Binary alloy on the ABC-stacked triangular lattice, with V₁, V₂, V₄ and W

The infinite ABC-stacked triangular lattice consists of the integer points (x, y, z) with x − y ≡ z mod 3, with metric R² = x² + xy + y² + 4z². Each site has an occupation n = 0 or 1, and H = Σ V nᵢnⱼ + Σ W nᵢnⱼnₖ, counting each pair once, with couplings labelled by symmetry class. A solute atom has n = 1, and a host atom n = 0. W acts on every image of the equilateral triangle (2,−1,0), (0,0,0), (1,1,0) (2 per site).

class | R² | example | pairs per site
1 | 3 | (0,0,0) to (1,1,0) | 3
2 | 5 | (0,0,0) to (1,0,1) | 3
4 | 9 | (0,0,0) to (3,0,0) | 3

Bound the least energy per site E₀ at each concentration θ from 0 to 1, for (V₁, V₂, V₄, W) = (4, 3, 3, 2), (10, 7, 1, 4), (12, −9, 8, 3), (12, −8, 1, 2) and (8, 5, 1, −3).

With spatial averages θ = ⟨n⟩, P = ⟨nᵢnⱼ⟩ and T = ⟨nᵢnⱼnₖ⟩, the energy per site is E = 3V₁P₁ + 3V₂P₂ + 3V₄P₄ + 2WT. An inequality that holds in every state of a small cluster can be averaged over all the cluster's symmetry images. That makes it a linear constraint on these moments in any configuration, periodic or not. Below, a, b, c, … are the values on a cluster's sites, in order, and brackets give the classes of their pairs. Coexisting domains of two structures attain the chord between their points (θ, E). Kanamori's method proves a chord to be E₀ by writing E minus the chord as a sum of nonnegative terms.

For (4, 3, 3, 2), E = 12P₁ + 9P₂ + 9P₄ + 4T. A search of periodic cells suggests these structures, with moments (θ, P₁, P₂, P₄, T):
I: the pure host; (0, 0, 0, 0, 0); E = 0
II: solute atoms only at (0,0,0), with periods (2,0,−1), (2,−2,1), (0,2,1) (4-site cell, space group R-3m); (1/4, 0, 0, 0, 0); E = 0
III: solute atoms only where 4x + 2y − z ≡ 0 mod 9 (3-site cell, space group C2/m); (1/3, 1/9, 0, 0, 0); E = 4/3
IV: solute atoms only where y ≡ 0 mod 2 (2-site cell, space group P2/m); (1/2, 1/6, 1/6, 1/6, 0); E = 5
V: host atoms only at (0,0,0), with periods (2,0,−1), (2,−2,1), (0,2,1) (4-site cell, space group R-3m); (3/4, 1/2, 1/2, 1/2, 1/4); E = 16
VI: the pure solute; (1, 1, 1, 1, 1); E = 34

Chord I–II is exact, as E = 12P₁ + 9P₂ + 9P₄ + 4T ≥ 0.
On the centred triangle a (0,0,0), b (3,0,0), c (1,1,0), d (0,3,0) [ac, bc, cd in class 1; ab, ad, bd in 4], the integer N = a+b+c+d has ⟨N⟩ = 4θ and ⟨N²⟩ = 4θ + 6P₁ + 6P₄, so (N−1)(N−2) ≥ 0 gives L₁ = 1 − 4θ + 3P₁ + 3P₄ ≥ 0.
On the tetrahedron a (2,−1,0), b (0,0,0), c (1,1,0), d (1,0,1) [ab, ac, bc in 1; ad, bd, cd in 2], N = a+b+c+d has ⟨N⟩ = 4θ and ⟨N²⟩ = 4θ + 6P₁ + 6P₂, so (N−1)(N−2) ≥ 0 gives L₂ = 1 − 4θ + 3P₁ + 3P₂ ≥ 0.
Chord II–III is exact, as E − (16θ − 4) = 3L₁ + L₂ + 6P₂ + 4T ≥ 0.
On (0,0,0), (3,0,0), (0,3,0) [all pairs in class 4], (a+b+c−1)(a+b+c−2) ≥ 0 gives L₃ = 1 − 3θ + 3P₄ ≥ 0.
Chord III–IV is exact, as E − (22θ − 6) = L₁ + 3L₂ + 2L₃ + 4T ≥ 0.
On (2,−1,0), (0,0,0), (1,1,0) [all pairs in class 1; abc in T], L₄ = ⟨(1−a)(1−b)(1−c)⟩ = 1 − 3θ + 3P₁ − T ≥ 0.
On the sites of L₁, N = a+b+c+d has ⟨N⟩ = 4θ and ⟨N²⟩ = 4θ + 6P₁ + 6P₄, so (N−2)(N−3) ≥ 0 gives L₅ = 3 − 8θ + 3P₁ + 3P₄ ≥ 0.
On the rhombus a (2,−1,0), b (0,0,0), c (3,0,0), d (1,1,0) [ad in 1; bc in 4; abd, acd in T], L₆ = ⟨abcd + a(1−b)(1−c)(1−d) + (1−a)(1−b)(1−c)⟩ = 1 − 2θ − P₁ + P₄ + 2T ≥ 0.
On the tetrahedron a (2,−1,0), b (0,0,0), c (1,1,0), d (1,0,1) [ad, bd, cd in class 2; abc in T], L₇ = ⟨abcd + a(1−b)(1−c)(1−d) + (1−a)(1−c)(1−d) + (1−a)(1−b)(1−d)⟩ = 2 − 5θ + 3P₂ + T ≥ 0.
Chord IV–V is exact, as E − (44θ − 17) = 2L₄ + (5/2)L₅ + (3/2)L₆ + 3L₇ ≥ 0.
On (0,0,0), (3,0,0) [in class 4], L₈ = ⟨(1−a)(1−b)⟩ = 1 − 2θ + P₄ ≥ 0.
On (0,0,0), (1,0,1) [in class 2], L₉ = ⟨(1−a)(1−b)⟩ = 1 − 2θ + P₂ ≥ 0.
On the sites of L₄, ⟨a(1−b)(1−c) + b(1−a)(1−c) + c(1−a)(1−b)⟩ = 3θ − 6P₁ + 3T, so L₁₀ = θ − 2P₁ + T ≥ 0.
Chord V–VI is exact, as E − (72θ − 38) = 20L₄ + 9L₈ + 9L₉ + 24L₁₀ ≥ 0.

The formation energies E − 34θ are −17/2 (II), −10 (III), −12 (IV) and −19/2 (V). A linear program at fixed θ also bounds E₀, starting from the range that the one-site moment leaves each term alone (Fréchet's inequalities). The table gives its bound at the θ of II, III, IV and V as larger clusters are admitted, and the worst gap there, relative to the 3 by which IV beats a random arrangement with the same θ, which has E = 8.

θ | 1/4 | 1/3 | 1/2 | 3/4 | gap
each term alone (Fréchet) | 0 | 0 | 0 | 16 | 167%
plus L on ≤ 3 sites | 0 | 0 | 7/2 | 16 | 50%
plus L on ≤ 4 sites | 0 | 4/3 | 5 | 16 | 0

For (10, 7, 1, 4), E = 30P₁ + 21P₂ + 3P₄ + 8T. The candidates are:
I: θ = 0, E = 0
II: θ = 1/4, E = 0
IV: θ = 1/2, E = 9
VII: host atoms only where y ≡ 0 mod 3 (3-site cell, space group C2/m); (2/3, 1/3, 4/9, 2/3, 0); E = 64/3
V: θ = 3/4, E = 29
VI: θ = 1, E = 62

Chord I–II is exact, as E = 30P₁ + 21P₂ + 3P₄ + 8T ≥ 0.
On the rhombus a (2,−1,0), b (0,0,0), c (3,0,0), d (1,1,0) [ab, ac, ad, bd, cd in 1; bc in 4], N = a+b+c+d has ⟨N⟩ = 4θ and ⟨N²⟩ = 4θ + 10P₁ + 2P₄, so (N−1)(N−2) ≥ 0 gives L₁₁ = 1 − 4θ + 5P₁ + P₄ ≥ 0.
Chord II–IV is exact, as E − (36θ − 9) = (1/2)L₁ + 7L₂ + (3/2)L₁₁ + 8T ≥ 0.
Chord IV–VII is exact, as E − (74θ − 28) = 11L₄ + 3L₆ + 7L₇ + 6T ≥ 0.
Chord VII–V is exact, as E − (92θ − 40) = 23L₄ + 3L₆ + 7L₇ + 18L₁₀ ≥ 0.
Chord V–VI is exact, as E − (132θ − 70) = 46L₄ + 3L₈ + 21L₉ + 54L₁₀ ≥ 0.
The formation energies E − 62θ are −31/2 (II), −22 (IV), −20 (VII) and −35/2 (V).

For (12, −9, 8, 3), E = 36P₁ − 27P₂ + 24P₄ + 6T. The candidates are:
I: θ = 0, E = 0
VIII: solute atoms only at (0,0,0), with periods (1,0,1), (3,−2,−1), (1,2,−1) (4-site cell, space group C2/m); (1/4, 0, 1/12, 0, 0); E = −9/4
IX: solute atoms only where x + 2y − z ≡ 0 mod 9 (3-site cell, space group C2/m); (1/3, 1/9, 2/9, 0, 0); E = −2
X: solute atoms only where x + z ≡ 0 mod 2 (2-site cell, space group C2/m); (1/2, 1/6, 1/3, 1/6, 0); E = 1
XI: host atoms only at (0,0,0), with periods (1,0,1), (3,−2,−1), (1,2,−1) (4-site cell, space group C2/m); (3/4, 1/2, 7/12, 1/2, 1/4); E = 63/4
VI: θ = 1, E = 39

On the sites of L₂, N = a+b+c−d has ⟨N⟩ = 2θ and ⟨N²⟩ = 4θ + 6P₁ − 6P₂, so N(N−1) ≥ 0 gives L₁₂ = θ + 3P₁ − 3P₂ ≥ 0.
Chord I–VIII is exact, as E + 9θ = 9L₁₂ + 9P₁ + 24P₄ + 6T ≥ 0.
Chord VIII–IX is exact, as E − (3θ − 3) = 3L₁ + 9L₁₂ + 15P₄ + 6T ≥ 0.
Chord IX–X is exact, as E − (18θ − 8) = 3L₁ + 5L₃ + 9L₁₂ + 6T ≥ 0.
On the sites of L₇, L₁₃ = ⟨abc(1−d) + ad(1−b)(1−c) + d(1−a)(1−c) + d(1−a)(1−b)⟩ = 2θ − 3P₂ + T ≥ 0.
Chord X–XI is exact, as E − (59θ − 57/2) = (9/2)L₄ + (31/4)L₅ + (3/4)L₆ + 9L₁₃ ≥ 0.
Chord XI–VI is exact, as E − (93θ − 54) = 30L₄ + 24L₈ + 27L₁₀ + 9L₁₃ ≥ 0.
The formation energies E − 39θ are −12 (VIII), −15 (IX), −37/2 (X) and −27/2 (XI).

For (12, −8, 1, 2), E = 36P₁ − 24P₂ + 3P₄ + 4T. The candidates are:
I: θ = 0, E = 0
VIII: θ = 1/4, E = −2
X: θ = 1/2, E = −3/2
VII: θ = 2/3, E = 10/3
XI: θ = 3/4, E = 13/2
VI: θ = 1, E = 19

Chord I–VIII is exact, as E + 8θ = 8L₁₂ + 12P₁ + 3P₄ + 4T ≥ 0.
Chord VIII–X is exact, as E − (2θ − 5/2) = (1/4)L₁ + (9/4)L₁₁ + 8L₁₂ + 4T ≥ 0.
Chord X–VII is exact, as E − (29θ − 16) = 13L₄ + 3L₆ + 8L₁₃ + 3T ≥ 0.
Chord VII–XI is exact, as E − (38θ − 22) = 19L₄ + 3L₆ + 9L₁₀ + 8L₁₃ ≥ 0.
Chord XI–VI is exact, as E − (50θ − 31) = 28L₄ + 3L₈ + 24L₁₀ + 8L₁₃ ≥ 0.
The formation energies E − 19θ are −27/4 (VIII), −11 (X), −28/3 (VII) and −31/4 (XI).

For (8, 5, 1, −3), E = 24P₁ + 15P₂ + 3P₄ − 6T. The candidates are:
I: θ = 0, E = 0
II: θ = 1/4, E = 0
IV: θ = 1/2, E = 7
XII: host atoms only where 4x + 2y − z ≡ 0 mod 9 (3-site cell, space group C2/m); (2/3, 4/9, 1/3, 1/3, 1/3); E = 44/3
V: θ = 3/4, E = 39/2
VI: θ = 1, E = 36

On the sites of L₄, ⟨ab(1−c) + ac(1−b) + bc(1−a)⟩ = 3P₁ − 3T, so L₁₄ = P₁ − T ≥ 0.
Chord I–II is exact, as E = 6L₁₄ + 18P₁ + 15P₂ + 3P₄ ≥ 0.
On the tetrahedron a (2,−1,0), b (0,0,0), c (1,1,0), d (1,0,1) [ab, ac, bc in 1; ad, bd, cd in 2; abc in T], L₁₅ = ⟨acd + abd + bcd(1−a) + (1−a)(1−b)(1−c)(1−d)⟩ = 1 − 4θ + 3P₁ + 3P₂ − T ≥ 0.
On the rhombus a (2,−1,0), b (0,0,0), c (3,0,0), d (1,1,0) [ab, ac, ad, bd, cd in 1; bc in 4; abd, acd in T], L₁₆ = ⟨abc + bcd(1−a) + (1−a)(1−b)(1−c)(1−d)⟩ = 1 − 4θ + 5P₁ + P₄ − 2T ≥ 0.
Chord II–IV is exact, as E − (28θ − 7) = (1/2)L₁ + L₁₁ + 5L₁₅ + (1/2)L₁₆ ≥ 0.
On the octahedron a (0,0,0), b (1,1,0), c (−1,2,0), d (1,0,1), e (−1,1,1), f (0,2,1), add these lines, whose means follow the arrows:
  −2(a + b + c + d + e + f) → −12θ
  ab + ac + bc + de + df + ef → 6P₁
  ad + ae + bd + bf + ce + cf → 6P₂
  −(abc + def) → −2T
Over 2⁶ states the least sum is −4, so L₁₇ = 2 − 6θ + 3P₁ + 3P₂ − T ≥ 0.
Chord IV–XII is exact, as E − (46θ − 16) = L₃ + 5L₄ + 2L₇ + 3L₁₇ ≥ 0.
Chord XII–V is exact, as E − (58θ − 24) = 7L₄ + L₅ + L₇ + 12L₉ ≥ 0.
Chord V–VI is exact, as E − (66θ − 30) = 12L₄ + 3L₈ + 15L₉ + 6L₁₀ ≥ 0.
The formation energies E − 36θ are −9 (II), −11 (IV), −28/3 (XII) and −15/2 (V).

The searches whose results were kept took 0.2 s, with candidate clusters and inequalities already listed.